Casimir bounds for Cr₆Mn as a three-bladed propeller of triangles

Site 1 is Mn²⁺ (s = 5/2); sites 2…7 are Cr³⁺ (s = 3/2). H = Σ J Sᵢ·Sⱼ over 9 bonds (model values, cm⁻¹):
J = 16 on 2–3, 4–5, 6–7
J = 8 on 1–2, 1–3, 1–4, 1–5, 1–6, 1–7
Bound E₀, the lowest of its 24,576 energies, by splitting H into solvable pieces.

Bounds are rounded outwards (lower ones down, upper ones up). Gaps, the slack and its shares come from the printed numbers.

If H is a sum of pieces, E₀ is at least the sum of their lowest eigenvalues. S(A) sums the spins on the sites A, so S(A)² = Σ s(s+1) + 2Σ Sᵢ·Sⱼ. Two such spins of sizes a and b, coupled to c (written a ⊗ b → c), have S(A)·S(B) = [c(c+1) − a(a+1) − b(b+1)]/2. Images are under the 48 symmetries generated by (6 7), (4 5), (4 6)(5 7), (2 3) and (2 4)(3 5).

Minimizing each bond, E₀ ≥ −6×8×(3/2)×(5/2 + 1) − 3×16×(3/2)×(3/2 + 1) = −432. That would need S₁·S(2…7) = −6×5.25 = −31.5, below its minimum −25.

A star is a site with some of its neighbours. A linear program shares the couplings among stars:
  8 S₂·S(1,3) ≥ −8×(3/2)×(4 + 1) = −60; likewise S₃·S(1,2), S₄·S(1,5), S₅·S(1,4), S₆·S(1,7) and S₇·S(1,6)
Pairs in several pieces get their full J: 2×8 = 16 on 2–3 (and pairs equivalent by symmetry). So E₀ ≥ −6×60 = −360. No weights do better: ⟨Sᵢ·Sⱼ⟩ = −25/6 on 1–2, 1–3, 1–4, 1–5, 1–6, 1–7; −10/3 on 2–3, 4–5, 6–7 obeys all such inequalities at this energy. But it makes S(1,2,3)² = 16.25 + 2×(−2×25/6 − 10/3) = −85/12, below its minimum 0.75.

Adding triangles:
  4 S(1,2,3)² ≥ 4×(1/2)×(3/2) = 3; likewise S(1,4,5)² and S(1,6,7)²
  8 S₂·S₃ ≥ −8×(3/2)×(3/2 + 1) = −30; likewise S₄·S₅ and S₆·S₇
Pairs in several pieces get their full J: 2×8 = 16 on 2–3 (and pairs equivalent by symmetry). Subtract the squares' s(s+1) terms, 12×8.75 + 24×3.75 = 195. So E₀ ≥ 3×3 − 3×30 − 195 = −276.

S(A)², S(B)² and S(A)·S(B) commute, so mixed pieces are solvable too, bonded or not:
  8 S₁·S(2,3) + 8 S(2,3)² is least at 5/2 ⊗ 1 → 3/2: 8×(−3.5) + 8×2 = −12 [3 images]
Subtract the squares' s(s+1) terms, 48×3.75 = 180. So E₀ ≥ −3×12 − 180 = −216.

Any state's mean energy bounds E₀ from above. A collinear state with 2, 4, 6 down frustrates 1–3, 1–5, 1–7 and gives −3×36 − 3×30 + 3×30 = −108. In a coupled state Sᵢ acts as gᵢS(A) (projection theorem), with g = 1 at first. Joining A to B adds the energy K times the product S(A)·S(B), where K = Σ J gᵢgⱼ over the bonds between them:
  S₆ with S₇, 3/2 ⊗ 3/2 → 1: product (2 − 3.75 − 3.75)/2 = −2.75, K = 16, energy −44; g scales by 1/2 and 1/2.
  S₂ with S₃, 3/2 ⊗ 3/2 → 1: product (2 − 3.75 − 3.75)/2 = −2.75, K = 16, energy −44; g scales by 1/2 and 1/2.
  S₄ with S₅, 3/2 ⊗ 3/2 → 1: product (2 − 3.75 − 3.75)/2 = −2.75, K = 16, energy −44; g scales by 1/2 and 1/2.
  S(4,5) with S(6,7), 1 ⊗ 1 → 2: product (6 − 2 − 2)/2 = 1, K = 0, energy 0; g scales by 1/2 and 1/2.
  S(2,3) with S(4,5,6,7), 1 ⊗ 2 → 3: product (12 − 2 − 6)/2 = 2, K = 0, energy 0; g scales by (2 + 2)/12 = 1/3 and 2/3.
  S₁ with S(2…7), 5/2 ⊗ 3 → 1/2: product (0.75 − 8.75 − 12)/2 = −10, K = 6×8×(1/6) = 8, energy −80.
So E₀ ≤ −3×44 − 80 = −212, with S = 1/2.

method | certified E₀ | relative gap to −212.00
9 bonds | ≥ −432.00 | 104%
+ 63 stars | ≥ −360.00 | 70%
+ 3 triangles | ≥ −276.00 | 30%
3 pieces as above | ≥ −216.00 | 1.9%
SDP, ⟨O†O⟩ ≥ 0 for O linear in the spins (3 moments, <0.1 s) | ≥ −232.51 | 9.7%
SDP, O quadratic (20 moments, <0.1 s) | ≥ −213.34 | 0.63%
collinear | ≤ −108.00 | 49%
coupled | ≤ −212.00 | 0
diagonalization (blocks ≤ 525, 0.4 s) | −212.0001 to −211.9999 | <0.001%

Uncertified ⟨Sᵢ·Sⱼ⟩, averaged over images, in the ground state (coupled state in brackets): −1.67 (−1.67) on 1–2, −2.75 (−2.75) on 2–3. The last split's slack, −212 + 216 = 4, divides among its pieces by how far their means in that state (from unrounded correlations) exceed their minima:
piece | mean | minimum | share with images
8 S₁·S(2,3) + 8 S(2,3)² | −10.667 | −12 | 100%

Diagonalization finds S = 1/2 for the ground state. It puts other total spins, led by 3/2, above −200.01, so at least 11.99 cm⁻¹ higher.